Consistent marginals for the spin-(3/2, ½) XXZ chain with a field along x

Each cell n ∈ ℤ has spins aₙ and bₙ of lengths 3/2 and ½ (ħ = 1), and

H = Σₙ [aˣₙbˣₙ + aʸₙbʸₙ + bˣₙaˣₙ₊₁ + bʸₙaʸₙ₊₁ + 3 (aᶻₙbᶻₙ + bᶻₙaᶻₙ₊₁) − aˣₙ − bˣₙ].

Bound the ground-state energy per cell, e, by requiring a cluster's density matrix to look translation invariant.

Gaps and percentages come from the printed, rounded numbers, unless stated otherwise.

On the consecutive sites a₁, b₁, a₂, b₂ (written a₁…b₂), sharing each term equally among its copies gives

K = (1/2) (aˣ₁bˣ₁ + aʸ₁bʸ₁ + aˣ₂bˣ₂ + aʸ₂bʸ₂) + bˣ₁aˣ₂ + bʸ₁aʸ₂ + (3/2) (aᶻ₁bᶻ₁ + aᶻ₂bᶻ₂) + 3 bᶻ₁aᶻ₂ − (1/2) (aˣ₁ + aˣ₂ + bˣ₁ + bˣ₂),

whose translates add up to H. The lowest of the 64 levels of K is −5.0772. So e ≥ −5.078 (bounds are verified and rounded outwards). Averaged over translations, the true state has the same reduced density matrix (marginal) on a₁b₁ and a₂b₂, and minimizing ⟨K⟩ under that condition raises the bound to −4.928. To see what matters, each row below requires one more operator to have the same mean on all its copies in the cluster. Each was picked for its gain and simplicity, from up to 13 tried at that step.

operator | copies' means in the previous optimal density matrix | e ≥ | part of the full gain so far | lost if only this row is dropped (from unrounded values)
aˣₙ | 0.97, 0.39 | −4.982 | 64% | 7%
(aᶻₙ)² | 2.060, 1.984 | −4.962 | 77% | 7%
(aᶻₙ)²bˣₙ | −0.04, 0.11 | −4.953 | 83% | 17%
aᶻₙbᶻₙ | −0.656, −0.678 | −4.935 | 95% | 14%
aˣₙbˣₙ + aʸₙbʸₙ | −0.17, −0.26 | −4.929 | 99% | 4%

The multipliers of these conditions add terms that cancel between translates. Rounded, they give the certificate

K′ = 0.65 (aˣ₁bˣ₁ + aʸ₁bʸ₁) + 0.35 (aˣ₂bˣ₂ + aʸ₂bʸ₂) + bˣ₁aˣ₂ + bʸ₁aʸ₂ + 3 aᶻ₁bᶻ₁ + 3 bᶻ₁aᶻ₂ − 0.05 aˣ₁ − 0.95 aˣ₂ − 0.5 bˣ₁ − 0.5 bˣ₂ + 0.6 (aᶻ₁)² − 0.6 (aᶻ₂)² − 0.15 (aᶻ₁)²bˣ₁ + 0.15 (aᶻ₂)²bˣ₂.

The lowest of the 64 levels of K′ is −4.9288. So e ≥ −4.929. The full −4.928 uses all the conditions, in a separate certificate.

Matrix-product states of bond dimension χ give e ≤ −4.9103 (χ = 2) and −4.9105 (χ = 4 to 32). The best product state found has −4.7435, so the correlation energy is about 0.1670. The table's three lower bounds impose no condition, equal means for the terms of H, and equal marginals. The gap from the third to −4.9105 is given relative to the correlation energy.

best cluster tried of each length | states | no condition | terms of H | marginals | gap | time
a₁b₁a₂ | 32 | −4.958 | −4.958 | −4.958 | 28% | 0.01 s
a₁…b₂ | 64 | −5.078 | −4.939 | −4.928 | 10% | 0.03 s
a₁…a₃ | 256 | −4.954 | −4.9193 | −4.9131 | 1.6% | 2 s

Hence −4.9131 ≤ e ≤ −4.9105. The lower bound comes from the marginals on a₁…a₃, by a separate certificate that is not printed. On a₁…a₃, operators outside H close 70% of the gap left at −4.9193.

uncertified mean | optimum on 4 spins | on 5 | trial state
aˣₙbˣₙ + aʸₙbʸₙ | −0.199 | −0.180 | −0.176
bˣₙaˣₙ₊₁ + bʸₙaʸₙ₊₁ | −0.199 | −0.180 | −0.176
aᶻₙbᶻₙ | −0.669 | −0.678 | −0.681
bᶻₙaᶻₙ₊₁ | −0.669 | −0.678 | −0.681
aˣₙ | 0.546 | 0.508 | 0.494
bˣₙ | −0.027 | −0.020 | −0.018
(aᶻₙ)² | 2.017 | 2.042 | 2.051
(aᶻₙ)²bˣₙ | 0.007 | 0.012 | 0.013

The optimum has entropy under 0.01 bits on a₁…b₂ but 1.16 on a₁b₁, a drop that no translation-invariant state can have. On a₁…a₃ the drop is 0.89 bits.

With coefficient g on O = aˣₙ + bˣₙ, equal marginals within a₁…a₃ and freshly optimized trial states with χ ≤ 16 give:

g | e ≥ | e ≤ | product state | gap | ⟨O⟩ at the optimum | in the trial state
−0.25 | −4.681485 | −4.681433 | −4.515598 | 0.031% | 0.126 | 0.126
−0.5 | −4.72842 | −4.72831 | −4.56207 | 0.066% | 0.249 | 0.249
−1 | −4.9131 | −4.9105 | −4.7435 | 1.6% | 0.487 | 0.475
−1.5 | −5.211 | −5.197 | −5.032 | 8.5% | 0.692 | 0.667
−2 | −5.597 | −5.571 | −5.412 | 16% | 0.842 | 0.822